Which solvable potential comes closest to a donor with a Gaussian central cell?

In the continuum in three dimensions, H = −½∇² + V(r) in atomic units, with V(r) = −1/r − 2e^(−4r²). With n radial nodes, bound the levels (n = 0, ℓ = 0), (n = 0, ℓ = 1), (n = 0, ℓ = 2) and (n = 1, ℓ = 1) by pointwise comparison with solvable potentials. Errors, in brackets, are relative to the binding energy.

Bounds are rounded outwards (lower ones down, upper ones up). Errors and the gap come from the printed numbers.

Let U be V plus the centrifugal term. If U − W ≥ c everywhere, min–max puts each level above c plus W's level, and U − W ≤ c puts it below. Each c is proved in interval arithmetic, for rounded parameters. Only some of the forms tried are listed. On each side the last is the best, leaving aside any that barely improves on a simpler one. Errors are measured from the middle of the node count's interval.

For n = 0, ℓ = 0, U = −1/r − 2e^(−4r²), and a validated node count gives −0.7283 < E < −0.7282.
- The Coulomb form, W = ½[s(s − 1)/r² − b/r], has the level ½[−b²/(2n + 2s)²]. With s = 1 and b = 2.86: W = −1.43/r and U − W ≥ 0, tightest at r ≈ 0.35 and ∞. Adding ½[−(2.86/2)²] ≈ −1.0225 gives E ≥ −1.023 (40%).
- The Eckart form, W = ½[s(s − 1)α²/sinh²(αr) − bα coth(αr)], has the level ½[−b²/(2n + 2s)² − α²(n + s)²] if b > 2α(n + s)². With α = 0.66, s = 1 and b = 3.42: W = −1.1286 coth(0.66r) and U − W ≥ 0.7989, tightest at r ≈ 0.45 and 2.0. Adding ½[−(3.42/2)² − 0.66²] ≈ −1.6799 gives E ≥ −0.881 (21%).
- Coulomb, with s = 1 and b = 2: W = −1/r and U − W ≤ 0, tightest at r = ∞. Adding ½[−(2/2)²] ≈ −0.5000 gives E ≤ −0.500 (31%).
- Kratzer, with s = 1.06 and b = 3.1: W = 0.0318/r² − 1.55/r and U − W ≤ 0.4937, tightest at r ≈ 0.12 and 0.89. Adding ½[−(3.1/2.12)²] ≈ −1.0691 gives E ≤ −0.575 (21%).
- Eckart, with α = 0.44, s = 1.09 and b = 3.42: W = 0.00949608/sinh²(0.44r) − 0.7524 coth(0.44r) and U − W ≤ 0.7526, tightest at r ≈ 0.15, 0.86 and ∞. Adding ½[−(3.42/2.18)² − 0.4796²] ≈ −1.34559 gives E ≤ −0.592 (19%).
The gap is 40%. This is how far the two best curves lie from U:
r | 0.2 | 0.47 | 0.96 | 1.7 | 2.9
probability inside r | 2% | 15% | 50% | 84% | 98%
Eckart, below | 1.096 | 0.001 | 0.123 | 0.009 | 0.035
Eckart, above | 0.108 | 0.236 | 0.009 | 0.168 | 0.221

For n = 0, ℓ = 1, U = −1/r − 2e^(−4r²) + 1/r², and a validated node count gives −0.125946 < E < −0.125945.
- Kratzer, with s = 1.83 and b = 1.77: W = 0.75945/r² − 0.885/r and U − W ≥ −0.01375, tightest at r ≈ 4.2. Adding ½[−(1.77/3.66)²] ≈ −0.11694 gives E ≥ −0.1307 (3.8%).
- The oscillator form, W = ½[s(s − 1)/r² + b²r²], has the level ½[b(4n + 2s + 1)]. With s = 2 and b = 0.0649: W = 1/r² + 0.002106005r² and U − W ≤ −0.2422, tightest at r ≈ 6.2. Adding ½[0.0649·5] ≈ 0.1623 gives E ≤ −0.079 (37%).
- Coulomb, with s = 2 and b = 2: W = 1/r² − 1/r and U − W ≤ 0, tightest at r = ∞. Adding ½[−(2/4)²] ≈ −0.125000 gives E ≤ −0.12500 (0.75%).

For n = 0, ℓ = 2, U = −1/r − 2e^(−4r²) + 3/r², and a validated node count gives −0.05555676 < E < −0.05555675.
- Kratzer, with s = 2.91 and b = 1.9: W = 2.77905/r² − 0.95/r and U − W ≥ −0.002829, tightest at r ≈ 8.8. Adding ½[−(1.9/5.82)²] ≈ −0.053288 gives E ≥ −0.05612 (1.0%).
- Oscillator, with s = 3 and b = 0.0229: W = 3/r² + 0.000262205r² and U − W ≤ −0.12096, tightest at r ≈ 12. Adding ½[0.0229·7] ≈ 0.08015 gives E ≤ −0.0408 (27%).
- Coulomb, with s = 3 and b = 2: W = 3/r² − 1/r and U − W ≤ 0, tightest at r = ∞. Adding ½[−(2/6)²] ≈ −0.05555556 gives E ≤ −0.0555555 (0.0023%).

For n = 1, ℓ = 1, U = −1/r − 2e^(−4r²) + 1/r², and a validated node count gives −0.055883 < E < −0.055882.
- Kratzer, with s = 1.85 and b = 1.9: W = 0.78625/r² − 0.95/r and U − W ≥ −0.00293, tightest at r ≈ 8.5. Adding ½[−(1.9/5.7)²] ≈ −0.05556 gives E ≥ −0.0585 (4.7%).
- Oscillator, with s = 2 and b = 0.0111: W = 1/r² + 0.000061605r² and U − W ≤ −0.07464, tightest at r ≈ 20. Adding ½[0.0111·9] ≈ 0.04995 gives E ≤ −0.0246 (56%).
- Coulomb, with s = 2 and b = 2: W = 1/r² − 1/r and U − W ≤ 0, tightest at r = ∞. Adding ½[−(2/6)²] ≈ −0.055556 gives E ≤ −0.05555 (0.59%).

By these comparisons, the step from (n = 1, ℓ = 1) up to (n = 0, ℓ = 2) is between −0.0006 and 0.0030, which leaves their order open.